The saturation field of the spin-2 Heisenberg chain with single-ion anisotropy

Each site n ∈ ℤ has a spin Sₙ of length 2 (ħ = 1), and

H = H₀ − h Sᶻ_total, with H₀ = Σₙ [Sₙ·Sₙ₊₁ + (Sᶻₙ)²].

Bracket h_sat, the least h at which the polarized state is a ground state.

Upper bounds are rounded up, after adding a tiny safety margin.

The polarized state has ⟨H₀⟩ = 8 per site. A magnon (one spin lowered by a step) of momentum k costs h + T(k), with T(k) = −7 + 4 cos k.

With u = cos k, h + T = h + 4u − 7. This is h − 3 at k = 0 and h − 11 at k = π. Over all k, the largest root in h occurs at k = π. Below it a magnon lowers the energy, so h_sat ≥ h₁ = 11, where h + T = 4(u + 1).

For each spin let ν = s − Sᶻ and β = S⁺/√(2s). Then, summing the quadratic form over sites, H = const + β†(h + T)β + V, with

V = Σₙ [νₙνₙ₊₁ + (h − 3) νₙ(νₙ − 1)/4].

At h = 11, with |A|² = A†A, β†(h + T)β = Σₙ [(1/2) |S⁺ₙ + S⁺ₙ₊₁|²]. Every part is nonnegative at h₁, so h_sat = h₁ exactly.

For comparison, H is the sum of the translates of

K = S₁·S₂ + (1/2) [(Sᶻ₁)² + (Sᶻ₂)²] − h[(1/2) (Sᶻ₁ + Sᶻ₂)],

whose polarized state lies below all its states with 1, 2, 3 and 4 magnons beyond h ≈ 11.00000, 9.464, 7.915 and 6.345 respectively (no larger number needs more than the highest of these), so h_sat ≤ 11.00001.

With coupling g on (Sᶻₙ)², the cluster S₁S₂S₃ confirms each h₁ as h_sat to 0.00001:

g | h₁ | reached at
−1 | 5 | k = π
0.25 | 8.75 | k = π
0.5 | 9.5 | k = π
1.5 | 12.5 | k = π
2 | 14 | k = π
3 | 17 | k = π